The Jordan–Wigner solution of the XY model on a square

Each site has a spin ½ with Pauli matrices X, Y, Z, and a string is a product of these. Enclose the lowest eigenvalue E₀ of
  (a) H = 2X₁X₂ + 2X₂X₃ − X₃X₄ − X₁X₄ − Y₁Y₂ − Y₂Y₃ − 2Y₃Y₄ − 2Y₁Y₄
  (b) H = X₁X₂ − X₂X₃ − X₃X₄ + X₁X₄ − Y₁Y₂ − 3Y₂Y₃ − 3Y₃Y₄ − Y₁Y₄
  (c) H = −3X₁X₂ − 2X₂X₃ − 3X₃X₄ − 2X₁X₄ − 2Y₁Y₂ + 2Y₂Y₃ − 2Y₃Y₄ + 2Y₁Y₄

Bounds, including intermediate ones, are rounded outwards (lower ones down, upper ones up). Percentages come from the rounded numbers as printed.

(a) Let aⱼ = Z₁⋯Zⱼ₋₁Xⱼ and bⱼ = Z₁⋯Zⱼ₋₁Yⱼ, which all anticommute and square to 1. The parity Π = Z₁Z₂Z₃Z₄ commutes with H. Then X₁X₂ = ia₂b₁, X₂X₃ = ia₃b₂, X₃X₄ = ia₄b₃, X₁X₄ = −ia₁b₄Π, Y₁Y₂ = ia₁b₂, Y₂Y₃ = ia₂b₃, Y₃Y₄ = ia₃b₄, Y₁Y₄ = −ia₄b₁Π. So H = Σ Mⱼₖ iaⱼbₖ in each sector. Rotating the a's and the b's separately makes M diagonal, so the levels are Σ ±ε over its singular values ε. The level −Σε has Π = sign det M, and each change of a sign flips Π.

For Π = 1, M = [[0, −1, 0, 1], [2, 0, −1, 0], [0, 2, 0, −2], [2, 0, −1, 0]] and MMᵀ = [[2, 0, −4, 0], [0, 5, 0, 5], [−4, 0, 8, 0], [0, 5, 0, 5]], with characteristic polynomial x⁴ − 20x³ + 100x² = x²(x − 10)². Its roots x = ε² give
  ε² = 10, so ε = √10, twice
  ε² = 0, so ε = 0, twice
As det M = 0, a zero mode fixes the parity at no cost. The lowest level is −√10 − √10 = −2√10 ≈ −6.3246.

For Π = −1, M = [[0, −1, 0, −1], [2, 0, −1, 0], [0, 2, 0, −2], [−2, 0, −1, 0]] and MMᵀ = [[2, 0, 0, 0], [0, 5, 0, −3], [0, 0, 8, 0], [0, −3, 0, 5]], with characteristic polynomial x⁴ − 20x³ + 132x² − 320x + 256 = (x − 8)²(x − 2)². Its roots x = ε² give
  ε² = 8, so ε = 2√2, twice
  ε² = 2, so ε = √2, twice
As det M = −16, no mode need be excited. The lowest level is −√2 − √2 − 2√2 − 2√2 = −6√2 ≈ −8.4853.

So E₀ = −6√2 ≈ −8.4853, and the ground state has Π = −1. The term-by-term bound, −12, is 41% too low.

(b) For Π = 1, M = [[0, −1, 0, −1], [1, 0, −3, 0], [0, −1, 0, −3], [1, 0, −1, 0]] and MMᵀ = [[2, 0, 4, 0], [0, 10, 0, 4], [4, 0, 10, 0], [0, 4, 0, 2]], with characteristic polynomial x⁴ − 24x³ + 152x² − 96x + 16 = (x² − 12x + 4)². Its roots x = ε² give
  ε² = 6 − 4√2, so 0.585 < ε < 0.586, twice
  ε² = 6 + 4√2, so 3.414 < ε < 3.415, twice
As det M = 4, no mode need be excited. The lowest level is at least −0.586 − 0.586 − 3.415 − 3.415 = −8.002 and at most −7.998.

For Π = −1, M = [[0, −1, 0, 1], [1, 0, −3, 0], [0, −1, 0, −3], [−1, 0, −1, 0]] and MMᵀ = [[2, 0, −2, 0], [0, 10, 0, 2], [−2, 0, 10, 0], [0, 2, 0, 2]], with characteristic polynomial x⁴ − 24x³ + 176x² − 384x + 256 = (x² − 12x + 16)². Its roots x = ε² give
  ε² = 6 − 2√5, so 1.236 < ε < 1.237, twice
  ε² = 6 + 2√5, so 3.236 < ε < 3.237, twice
As det M = −16, no mode need be excited. The lowest level is at least −1.237 − 1.237 − 3.237 − 3.237 = −8.948 and at most −8.944.

So −8.948 ≤ E₀ ≤ −8.944, and the ground state has Π = −1. The term-by-term bound, −12, is 34% deeper than this lower bound.

(c) For Π = 1, M = [[0, −2, 0, 2], [−3, 0, 2, 0], [0, −2, 0, −2], [−2, 0, −3, 0]] and MMᵀ = [[8, 0, 0, 0], [0, 13, 0, 0], [0, 0, 8, 0], [0, 0, 0, 13]], with characteristic polynomial x⁴ − 42x³ + 649x² − 4368x + 10816 = (x − 13)²(x − 8)². Its roots x = ε² give
  ε² = 13, so ε = √13, twice
  ε² = 8, so ε = 2√2, twice
As det M = 104, no mode need be excited. The lowest level is −2√2 − 2√2 − √13 − √13 = −4√2 − 2√13 ≈ −12.8680.

For Π = −1, M = [[0, −2, 0, −2], [−3, 0, 2, 0], [0, −2, 0, −2], [2, 0, −3, 0]] and MMᵀ = [[8, 0, 8, 0], [0, 13, 0, −12], [8, 0, 8, 0], [0, −12, 0, 13]], with characteristic polynomial x⁴ − 42x³ + 441x² − 400x = x(x − 25)(x − 16)(x − 1). Its roots x = ε² give
  ε² = 25, so ε = 5
  ε² = 16, so ε = 4
  ε² = 1, so ε = 1
  ε² = 0, so ε = 0
As det M = 0, a zero mode fixes the parity at no cost. The lowest level is −1 − 4 − 5 = −10.

So E₀ = −4√2 − 2√13 ≈ −12.8680, and the ground state has Π = 1. The term-by-term bound, −18, is 40% too low.